Ground-state bootstrap of a Fermi–Pasta–Ulam–Tsingou chain with fixed ends

On the whole of ℝ², with ħ = 1, H = 0.25p_x² + 0.5p_y² + V and
  V = 0.25[x³ + (y − x)³ − y³] + 0.25[x⁴ + (y − x)⁴ + y⁴].
Bound the ground energy E₀ on both sides.

Bounds, including derived ones, are rounded outwards (lower ones down, upper ones up). Widths, growth factors and percentages come from the printed numbers, and keep two significant digits.

Expanded, V = 0.5x⁴ − x³y + 1.5x²y² − xy³ + 0.5y⁴ + 0.75x²y − 0.75xy². The partial derivatives of V are
  V_x = 2x³ − 3x²y + 3xy² − y³ + 1.5xy − 0.75y²
  V_y = −x³ + 3x²y − 3xy² + 2y³ + 0.75x² − 1.5xy
Stationarity, ⟨[H, O]⟩ = 0, gives
  O = xp_x: ⟨p_x²⟩ = 4⟨x⁴⟩ − 6⟨x³y⟩ + 6⟨x²y²⟩ − 2⟨xy³⟩ + 3⟨x²y⟩ − 1.5⟨xy²⟩
  O = yp_y: ⟨p_y²⟩ = −⟨x³y⟩ + 3⟨x²y²⟩ − 3⟨xy³⟩ + 2⟨y⁴⟩ + 0.75⟨x²y⟩ − 1.5⟨xy²⟩
  O = p_x: 2⟨x³⟩ − 3⟨x²y⟩ + 3⟨xy²⟩ − ⟨y³⟩ + 1.5⟨xy⟩ − 0.75⟨y²⟩ = 0
  O = p_y: −⟨x³⟩ + 3⟨x²y⟩ − 3⟨xy²⟩ + 2⟨y³⟩ + 0.75⟨x²⟩ − 1.5⟨xy⟩ = 0
So E₀ = ⟨ε⟩, with ε = 1.5x⁴ − 3x³y + 4.5x²y² − 3xy³ + 1.5y⁴ + 1.875x²y − 1.875xy².

Every state has ⟨O†O⟩ ≥ 0, and the ground state also has ⟨O†[H, O]⟩ ≥ 0, as O cannot lower its energy. For O = ∂_x + W, with a polynomial W, these are ⟨P⟩ ≥ 0 and ⟨N⟩ ≥ 0, where
  P = 2xV_x + W² − W_x, N = ½V_xx − 2WV_x + 0.25W_x² + 0.5W_y², and likewise in the other variables, with their own ⟨p²⟩ from above as the first term of P.

From below:
  O = ∂_x − 0.2 + 1.5x − 0.3y + 0.3x² + 0.3xy − 0.2y²: P₁ = 4.09x⁴ − 5.82x³y + 5.97x²y² − 2.12xy³ + 0.04y⁴ + 0.9x³ + 3.72x²y − 2.28xy² + 0.12y³ + 2.13x² − 1.02xy + 0.17y² − 1.2x − 0.18y − 1.46
  O = ∂_y − 0.3x + 1.1y + 0.2x² − 0.3xy − 0.1y²: P₂ = 0.04x⁴ − 1.12x³y + 3.05x²y² − 2.94xy³ + 2.01y⁴ − 0.12x³ + 1.37x²y − 2.1xy² − 0.22y³ + 0.09x² − 0.66xy + 1.21y² + 0.3x + 0.2y − 1.1
  ε − 0.25P₁ − 0.5P₂ = 0.4575x⁴ − 0.985x³y + 1.4825x²y² − xy³ + 0.485y⁴ − 0.165x³ + 0.26x²y − 0.255xy² + 0.08y³ − 0.5775x² + 0.585xy − 0.6475y² + 0.15x − 0.055y + 0.915
This equals 0.64 + vᵀGv, where the positive pivots of G's Gaussian elimination show that it is a sum of squares:
  v = (y², xy, x², y, x, 1), G = [0.485, −0.5, 0.432, 0.04, −0.104, −0.339; −0.5, 0.6185, −0.4925, −0.0235, 0.106, 0.324; 0.432, −0.4925, 0.4575, 0.024, −0.0825, −0.317; 0.04, −0.0235, 0.024, 0.0305, −0.0315, −0.0275; −0.104, 0.106, −0.0825, −0.0315, 0.0565, 0.075; −0.339, 0.324, −0.317, −0.0275, 0.075, 0.275], pivots ≈ 0.49, 0.10, 0.051, 0.024, 0.012, 0.0095
Hence E₀ ≥ 0.64.

From above:
  O = ∂_x + 3.1x − 0.2y: N₃ = −12.4x⁴ + 19.4x³y − 19.8x²y² + 7.4xy³ − 0.4y⁴ − 9.3x²y + 5.25xy² − 0.3y³ + 3x² − 3xy + 1.5y² + 0.75y + 2.4225
  O = ∂_y − 0.2x + 2.3y: N₄ = −0.4x⁴ + 5.8x³y − 15x²y² + 14.6xy³ − 9.2y⁴ + 0.3x³ − 4.05x²y + 6.9xy² + 1.5x² − 3xy + 3y² − 0.75x + 2.655
  −ε − 0.15N₃ − 0.21N₄ − 0.04V_x + 0.02V_y = 0.444x⁴ − 1.128x³y + 1.62x²y² − 1.176xy³ + 0.492y⁴ − 0.163x³ + 0.5505x²y − 0.5415xy² + 0.125y³ − 0.75x² + 0.99xy − 0.825y² + 0.1575x − 0.1125y − 0.920925
This equals −1.37 + vᵀGv:
  v = (y², xy, x², y, x, 1), G = [0.492, −0.588, 0.39, 0.0625, −0.12, −0.44; −0.588, 0.84, −0.564, −0.15075, 0.18, 0.54; 0.39, −0.564, 0.444, 0.09525, −0.0815, −0.41; 0.0625, −0.15075, 0.09525, 0.055, −0.045, −0.05625; −0.12, 0.18, −0.0815, −0.045, 0.07, 0.07875; −0.44, 0.54, −0.41, −0.05625, 0.07875, 0.449075], pivots ≈ 0.49, 0.14, 0.065, 0.0038, 0.0019, 0.014
Hence E₀ ≤ 1.37.

Give weight 1 to x and y and weight 2 to each momentum. Both conditions, for all O up to a total weight, and stationarity, for products of two such O, form a semidefinite program in the moments. Its least and greatest ⟨H⟩ bound E₀, and its duals are checked exactly. The width between the bounds is relative to the zero-point energy, E₀ − min V ≈ 0.914.

constraints | free moments | lower | upper | width | seconds
⟨V⟩ with position moments only | 14 | −0.0059 | none | — | 0.01
weight 2, without ⟨O†[H, O]⟩ ≥ 0 | 11 | 0.710 | none | — | 0.02
weight 2 (8 operators) | 15 | 0.710 | 1.273 | 0.62 | 0.03
weight 3 (16 operators) | 33 | 0.9049 | 0.937 | 0.035 | 0.09
weight 4 (30 operators) | 50 | 0.907737 | 0.90801 | 3.0×10⁻⁴ | 0.4
weight 5 (50 operators) | 83 | 0.907750848 | 0.90775160 | 8.2×10⁻⁷ | 2
weight 6 (80 operators) | 113 | 0.907750881 | 0.907750887 | 6.6×10⁻⁹ | 11

Trial states give E₀ ≤ 0.983 (Hartree product) and E₀ ≤ 0.907750883 (44 oscillator states a variable). The bootstrap's upper bound passes the first at weight 3.

With constraints left out at weight 4, each bound's distance from the opposite end of the best interval, [0.907750881, 0.907750883], grows by the factor in brackets:

restriction | lower | upper
momenta appear in no product | 0.8993 (×610) | 1.247 (×1300)
no O above weight 2 mixes variables | 0.897 (×770) | 0.936 (×110)
⟨O†[H, O]⟩ ≥ 0 only to weight 3, stationarity kept | 0.9051 (×190) | 0.937 (×110)
⟨O†O⟩ only to weight 3 | 0.9064 (×97) | 0.919 (×43)
no O of weight 4 acts on x | 0.90682 (×67) | 0.923 (×59)

The same constraints bound other means. The further columns are uncertified.

mean of | certified at weight 4 | a loose optimum at weight 2, without ⟨O†[H, O]⟩ ≥ 0 | Hartree product state
x | [0.06435, 0.06485] | 0.085 | 0.10
y | [0.00895, 0.00944] | 0.016 | −0.011
x² | [0.29673, 0.29718] | 0.35 | 0.24
y² | [0.38597, 0.38646] | 0.49 | 0.33
xy | [0.10192, 0.10235] | 0.10 | −0.0011
x⁴ | [0.24447, 0.24490] | 0.23 | 0.16
p_x² | [0.96821, 0.96869] | 0.81 | 1.08

The variance of x is at least 0.292, so the dipole sum rule makes its polarizability at least 8 × 0.292² ≥ 0.682. A Gaussian with variances 0.23 and 0.32, centred at (0.1, −0.01), gives E₀ ≤ 0.9935, above the best upper bound by 9.4% of the zero-point energy. The harmonic approximation min V + ½Σω, with min V ≈ −0.0059 and ω ≈ 0.351, 1.133, gives 0.7361, which is provably too low.